Ising model on the flattened diamond lattice, with J₁, J₂, J₃, J₄ and h

The infinite flattened diamond lattice has sites (0,0,0), (1,1,1), repeated with periods (0,0,4), (2,0,2) and (0,2,2), with metric R² = 7x² + 7y² + z². Each site has a spin σ = ±1, and H = Σ J σᵢσⱼ − Σ h σᵢ, counting each pair once, with couplings labelled by symmetry class.

class | R² | example | pairs per site
1 | 15 | (0,0,0) to (1,1,1) | 2
2 | 16 | (0,0,0) to (0,0,4) | 1
3 | 23 | (0,0,0) to (−1,1,3) | 2
4 | 32 | (0,0,0) to (2,0,2) | 4

Bound the ground-state energy per site, E₀, for (J₁, J₂, J₃, J₄, h) = (−12, 9, 11, 1, 11), (4, 3, −1, −1, 7), (−5, 2, 1, 3, 4) and (4, 3, 3, 1, 33).

With spatial averages M = ⟨σ⟩ and C = ⟨σᵢσⱼ⟩, the energy per site is E = 2J₁C₁ + J₂C₂ + 2J₃C₃ + 4J₄C₄ − hM. An inequality that holds in every state of a small cluster can be averaged over all the cluster's symmetry images. That makes it a linear constraint on these moments in any configuration, periodic or not. Below, a, b, c, … are the values on a cluster's sites, in order, and brackets give the classes of their pairs. Each step adds a constraint that the last optimum violates, and minimizes E again. The steps were picked from a wider search, with the final certificate known.

For (−12, 9, 11, 1, 11), E = −11M − 24C₁ + 9C₂ + 22C₃ + 4C₄. Term by term, E ≥ −70 at the moments (M, C₁, C₂, C₃, C₄) = (1, 1, −1, −1, −1).
On the pair a (0,0,0), b (−1,1,3) [in class 3], L₁ = ⟨(1−a)(1−b)⟩ = 1 − 2M + C₃ ≥ 0. It was −2 at the last optimum; now linear programming gives E ≥ −59 at (0, 1, −1, −1, −1).
On the triangle a (0,0,0), b (1,1,1), c (2,0,2) [ab, bc in class 1; ac in 4], ⟨(a−b+c)²⟩ = 3 − 4C₁ + 2C₄ ≥ 1, as the sum is odd, so L₂ = 1 − 2C₁ + C₄ ≥ 0. It was −2; now E ≥ −51 at (0, 1, −1, −1, 1).
On (2,0,−2), (0,0,0), (1,1,1) [bc in 1; ac in 3; ab in 4], (a−b+c)² ≥ 1 gives L₃ = 1 − C₁ + C₃ − C₄ ≥ 0. It was −2; now E ≥ −121/3 at (0, 1/3, −1, −1, −1/3).
On (0,0,0), (2,0,2), (0,0,4) [ac in 2; ab, bc in 4], (a+b+c)² ≥ 1 gives L₄ = 1 + C₂ + 2C₄ ≥ 0. It was −2/3; now E ≥ −139/4 at (1/4, 1/2, −1, −1/2, 0).
On (0,0,0), (0,0,4) [in class 2], L₅ = ⟨(1−a)(1−b)⟩ = 1 − 2M + C₂ ≥ 0. It was −1/2; now E ≥ −242/7 at (1/7, 3/7, −5/7, −5/7, −1/7).
The certificate is E + 242/7 = (36/7)L₁ + (25/7)L₂ + (118/7)L₃ + (121/14)L₄ + (5/14)L₅, in which no term is negative. From above, a search of periodic cells suggests σ = −1 only where z ≡ 0, 1, 2 mod 7 (14-site cell). Per cell 8 of 28, 12 of 14, 24 of 28 and 32 of 56 pairs are antiparallel, which matches the optimum, so E₀ = −242/7.
Relative to the ordering energy (a uniformly random configuration’s energy minus this one’s), 242/7, the gap went 102%, 71%, 48%, 17%, 0.52%, 0, and dropping one constraint reopens it to 9.9% (L₁), 19% (L₂), 48% (L₃), 17% (L₄) or 0.52% (L₅). For general couplings the multipliers are (2J₁ − 4J₂ + 6J₃ + 8J₄ + 2h)/7 on L₁, (4J₄ + h − 6J₁ − 2J₂ − 4J₃)/7 on L₂, (4J₂ + 8J₃ − 2J₁ − 8J₄ − 2h)/7 on L₃, (4J₁ + 6J₂ + 12J₃ + 16J₄ − 3h)/14 on L₄ and (8J₂ + 3h − 4J₁ − 12J₃ − 16J₄)/14 on L₅. Varying h alone, the proof holds for 28/3 ≤ h ≤ 154/3. Below 28/3 the structure is beaten by σ = −1 only where z ≡ 0, 1, 2 mod 6 (6-site cell), with moments (0, 1/3, −1/3, −1, −1/3). Above 154/3 it is beaten by σ = +1 everywhere, with moments (1, 1, 1, 1, 1).

For (4, 3, −1, −1, 7), E = −7M + 8C₁ + 3C₂ − 2C₃ − 4C₄. With L₁ to L₅, E ≥ −18 at (1, −1, 1, 1, 1).
On (0,0,0), (1,1,1) [in class 1], L₆ = ⟨(1−a)(1−b)⟩ = 1 − 2M + C₁ ≥ 0. It was −2; now E ≥ −17 at (0, −1, −1, 1, 1).
On the sites of L₄, (a−b+c)² ≥ 1 gives L₇ = 1 + C₂ − 2C₄ ≥ 0. It was −2; now E ≥ −13 at (0, −1, −1, 1, 0).
On the sites of L₃, (b+c−a)² ≥ 1 gives L₈ = 1 + C₁ − C₃ − C₄ ≥ 0. It was −1; now E ≥ −11 at (0, −1, −1, 0, 0).
On (0,0,0), (1,1,1), (0,0,4) [ab in 1; ac in 2; bc in 3], (a+b+c)² ≥ 1 gives L₉ = 1 + C₁ + C₂ + C₃ ≥ 0. It was −1; now E ≥ −46/5 at (1/5, −3/5, −3/5, 1/5, 1/5).
The certificate is E + 46/5 = (11/10)L₅ + (12/5)L₆ + (1/10)L₇ + (19/5)L₈ + (9/5)L₉. Take σ = −1 only where z ≡ 0, 2 mod 5 (10-site cell). Per cell 16 of 20, 8 of 10, 8 of 20 and 16 of 40 pairs are antiparallel, which matches the optimum, so E₀ = −46/5.
Relative to the ordering energy, 46/5, the gap went 96%, 85%, 41%, 20%, 0, and dropping one constraint reopens it to 6.0% (L₅), 25% (L₆), 1.4% (L₇), 41% (L₈) or 20% (L₉). The simpler choice of σ = −1 only where x + y − z ≡ 0, 5 mod 8 (4-site cell) has moments (0, −1/2, −1, 1/2, 0), so the certificate's nonzero term is L₆ = 1/2, and it lies (12/5)·(1/2) = 6/5 above the lower bound.

For (−5, 2, 1, 3, 4), E = −4M − 10C₁ + 2C₂ + 2C₃ + 12C₄. With L₁ to L₉, E ≥ −12 at (1/2, 0, 1, 0, −1).
On (0,0,0), (2,0,2) [in class 4], L₁₀ = ⟨(1−a)(1−b)⟩ = 1 − 2M + C₄ ≥ 0. It was −1, but (0, 0, 1, −1, −1) still reaches −12.
On the sites of L₃, (a+b+c)² ≥ 1 gives L₁₁ = 1 + C₁ + C₃ + C₄ ≥ 0. It was −1; now E ≥ −54/5 at (1/5, 1/5, 1/5, −3/5, −3/5).
The certificate is E + 54/5 = (4/5)L₁ + (28/5)L₂ + 2L₄ + (6/5)L₁₀ + (6/5)L₁₁. Take σ = −1 only where z ≡ 0, 1 mod 5 (10-site cell). Per cell 8 of 20, 4 of 10, 16 of 20 and 32 of 40 pairs are antiparallel, which matches the optimum, so E₀ = −54/5.
Relative to the ordering energy, 54/5, the gap went 11%, 11%, 0, and dropping one constraint reopens it to 4.9% (L₁), 104% (L₂), 30% (L₄), 11% (L₁₀) or 11% (L₁₁). As C₄ = −3/5 − (2/5)L₁ + (1/5)L₂ + (2/5)L₁₀ + (2/5)L₁₁, any configuration within ε of E₀ has −3/5 − (1/2)ε ≤ C₄ ≤ −3/5 + (1/3)ε.

For (4, 3, 3, 1, 33), E = −33M + 8C₁ + 3C₂ + 6C₃ + 4C₄. With L₁ to L₁₁, E ≥ −18 at (1/3, −1/3, −1/3, −1/3, −1/3).
On the tetrahedron a (1,−1,−1), b (0,0,0), c (1,1,1), d (2,0,2) [ab, bc, cd in 1; ad in 3; ac, bd in 4], ⟨(a+b+c+d−1)²⟩ = 5 − 8M + 6C₁ + 2C₃ + 4C₄ ≥ 1, so L₁₂ = 2 − 4M + 3C₁ + C₃ + 2C₄ ≥ 0. It was −4/3; now E ≥ −33/2 at (1/2, 0, 0, 0, 0).
On a (0,0,0), b (1,1,1), c (2,0,2), d (1,−1,3), e (0,0,4) [ab, bc, cd, de in 1; ae in 2; ad, be in 3; ac, bd, ce in 4], ⟨(a+b+c+d+e−2)²⟩ = 9 − 20M + 8C₁ + 2C₂ + 4C₃ + 6C₄ ≥ 1, so L₁₃ = 4 − 10M + 4C₁ + C₂ + 2C₃ + 3C₄ ≥ 0. It was −1; now E ≥ −78/5 at (3/5, 1/5, 1/5, 1/5, 1/5).
The certificate is E + 78/5 = (21/5)L₁ + (21/10)L₅ + (22/5)L₆ + (13/10)L₁₀ + (9/10)L₁₃. Take σ = −1 only where z ≡ 0 mod 5 (10-site cell). Per cell 8 of 20, 4 of 10, 8 of 20 and 16 of 40 pairs are antiparallel, which matches the optimum, so E₀ = −78/5.
Relative to the ordering energy, 78/5, the gap went 15%, 5.8%, 0, and dropping one constraint reopens it to 15% (L₁), 9.0% (L₅), 13% (L₆), 4.2% (L₁₀) or 5.8% (L₁₃). For general couplings the multipliers are (6J₃ + h − 4J₁ − 2J₂ − 8J₄)/5 on L₁, (8J₂ + h − 4J₁ − 4J₃ − 8J₄)/10 on L₅, (2J₁ − 4J₂ − 8J₃ − 16J₄ + 2h)/5 on L₆, (16J₄ + 3h − 12J₁ − 6J₂ − 12J₃)/10 on L₁₀ and (4J₁ + 2J₂ + 4J₃ + 8J₄ − h)/10 on L₁₃. Varying h alone, the proof holds for 86/3 ≤ h ≤ 42. Below 86/3 the structure is beaten by σ = −1 only where z ≡ 0, 2 mod 7 (14-site cell), with moments (3/7, −1/7, −1/7, −1/7, 3/7). Above 42 it is beaten by σ = +1 everywhere, with moments (1, 1, 1, 1, 1).

The searches whose results were kept took 0.6 s.